Sum-rule bounds on the π polarizability of 3-chlorothiophene

3-Chlorothiophene, C₄H₃ClS, is the planar ring S–CH–C(Cl)–CH–CH, numbered 1 to 5 in that order, with Cl6 on C3. The ring atoms lie on a circle in the yz plane, with z pointing from its centre to S1 and numbers increasing from +z towards +y, and outside bonds are radial. It has S1–C2 = 1.72, C2–C3 = 1.38, C3–C4 = 1.42, C4–C5 = 1.38, C5–S1 = 1.72, C3–Cl6 = 1.74 and C–H = 1.09 Å. Ĥ is the Coulomb Hamiltonian of 8 π electrons (52 more are frozen) in 6 orbitals: π₁² π₂² π₃² π₄² of Hartree–Fock (RHF) in cc-pVDZ, and the 2 virtual π combinations closest to the STO-3G space. Its rounded integrals define a finite-basis problem, not the continuum one. Energies are in Eh, with totals counted from E(RHF) = −1010.227 Eh. The Fock levels are π₁ −0.558 (25% on C3), π₂ −0.478 (66% on Cl6), π₃ −0.350, π₄ −0.335 (29% on C2), π₅ 0.199 and π₆ 0.333 (38% on C4). Percentages are uncertified weights of orbitals on atoms and, below, of vectors in excitations i → a of the RHF determinant (only the largest are listed).

ψ is the lowest of 105 ¹A′ states (in Cs). An excited state n, at ω above it, has strength s = |⟨n|Z|ψ⟩|², where Z sums the electrons' coordinates. Bound α_zz = 2Σs/ω, and likewise α_yy, in atomic units, from the sums m_k = Σsωᵏ, which are expectation values in ψ, and a sharp floor under ω. Bounds are rounded outwards. Widths are taken from the printed bounds; other table entries, intermediate steps and diagnostics use unrounded values.

Z takes ψ into 104 excited ¹A′ states, as 41% π₃ → π₅, 26% π₄ → π₆ and 19% π₄ → π₅. The lowest (42% π₃ → π₅) has ω ≥ Δ = 0.288. Both ψ and Δ come from an untimed diagonalization, and are then verified. The sums are m₀ = 4.42728, m₁ = 1.88329, m₂ = 0.843091 and m₃ = 0.401071. Putting every ω at Δ gives Unsöld's α_zz ≤ 2m₀/Δ = 8.8546/0.288 ≈ 30.8. The mean is a₁ = m₁/m₀ = 0.42538, so by convexity α_zz ≥ 8.8546/0.42538 ≈ 20.8. With the variance b₁² = m₂/m₀ − a₁² ≈ 0.00948, the worst case is a 2×2 matrix with elements a₁, b₁ and a* that has one level at Δ. That needs a* = 0.288 + 0.00948/(0.42538 − 0.288) ≈ 0.3570, so α_zz ≤ 8.8546/(0.42538 − 0.00948/0.3570) ≈ 22.3. From m₃ the true element is a₂ ≈ 0.5857, and 8.8546/(0.42538 − 0.00948/0.5857) ≈ 21.63 is a lower bound again. In general the sums through m_2k fix k Lanczos steps, and α_zz = 2m₀/(a₁ − b₁²/(a₂ − b₂²/…)). As the derivatives of 1/ω alternate in sign, this is too low when cut off after a_k (Gauss), and too high when closed by the a* that puts a pole at Δ (Radau):
k | a_k | b_k | a* | α_zz ≥ | ≤ | width/middle
1 | 0.4254 | 0.09736 | 0.3570 | 20.8 | 22.3 | 7.0%
2 | 0.5857 | 0.2716 | 0.6106 | 21.63 | 21.87 | 1.1%
3 | 0.9226 | 0.3883 | 0.7712 | 21.774 | 21.820 | 0.21%
4 | 1.196 | 0.4357 | 0.7349 | 21.8006 | 21.8097 | 0.042%
5 | 1.068 | 0.5582 | 1.222 | 21.8062 | 21.8085 | 0.011%

The 5 steps take 0.6 ms. At k = 2, Gauss puts the rounded strengths 3.621 at 0.379 and 0.807 at 0.632, and Radau 1.006 at 0.288, 3.323 at 0.453 and 0.098 at 0.880. The uncertified spectrum's main lines are 0.684 at 0.289 (42% π₃ → π₅), 1.88 at 0.389 (20% π₃ → π₅) and 1.11 at 0.476 (55% π₂ → π₅). Radau's pole at Δ gives 32% of its bound, and the real level 22% of α_zz. The upper side has 25% of the unrounded slack. The oscillator strengths sum to 2m₁ = 3.77, against 8 active electrons.

Y takes ψ into 104 excited ¹A′ states, as 38% π₄ → π₅, 22% π₃ → π₅ and 18% π₃ → π₆. The lowest (42% π₃ → π₅) has ω ≥ Δ = 0.288. Here m₀ = 3.169, so α_yy ≤ 6.339/0.288 ≈ 22.1, and then:
k | a_k | b_k | a* | α_yy ≥ | ≤ | width/middle
1 | 0.4350 | 0.07144 | 0.3227 | 14.57 | 15.13 | 3.8%
2 | 0.7842 | 0.3183 | 0.5075 | 14.792 | 14.870 | 0.53%
3 | 0.8621 | 0.3618 | 0.6570 | 14.831 | 14.847 | 0.11%

By each table's last row, the difference α_zz − α_yy lies in [6.9592, 6.9775], and its sign is settled at k = 1. At a frequency ν < 0.288, 2/ω becomes 1/(ω − ν) + 1/(ω + ν). At k = 5, the ν² coefficient of α_zz lies in [150.60, 151.06], and α_zz(ν) in:
ν | k = 1 | k = 2 | k = 5
0.086 | [21.7, 23.6] | [22.72, 23.10] | [22.9911, 22.9983]
0.17 | [24.7, 29.3] | [26.6, 28.1] | [27.538, 27.609]
0.26 | [33.2, 72.1] | [39.0, 59.9] | [48.1, 53.3]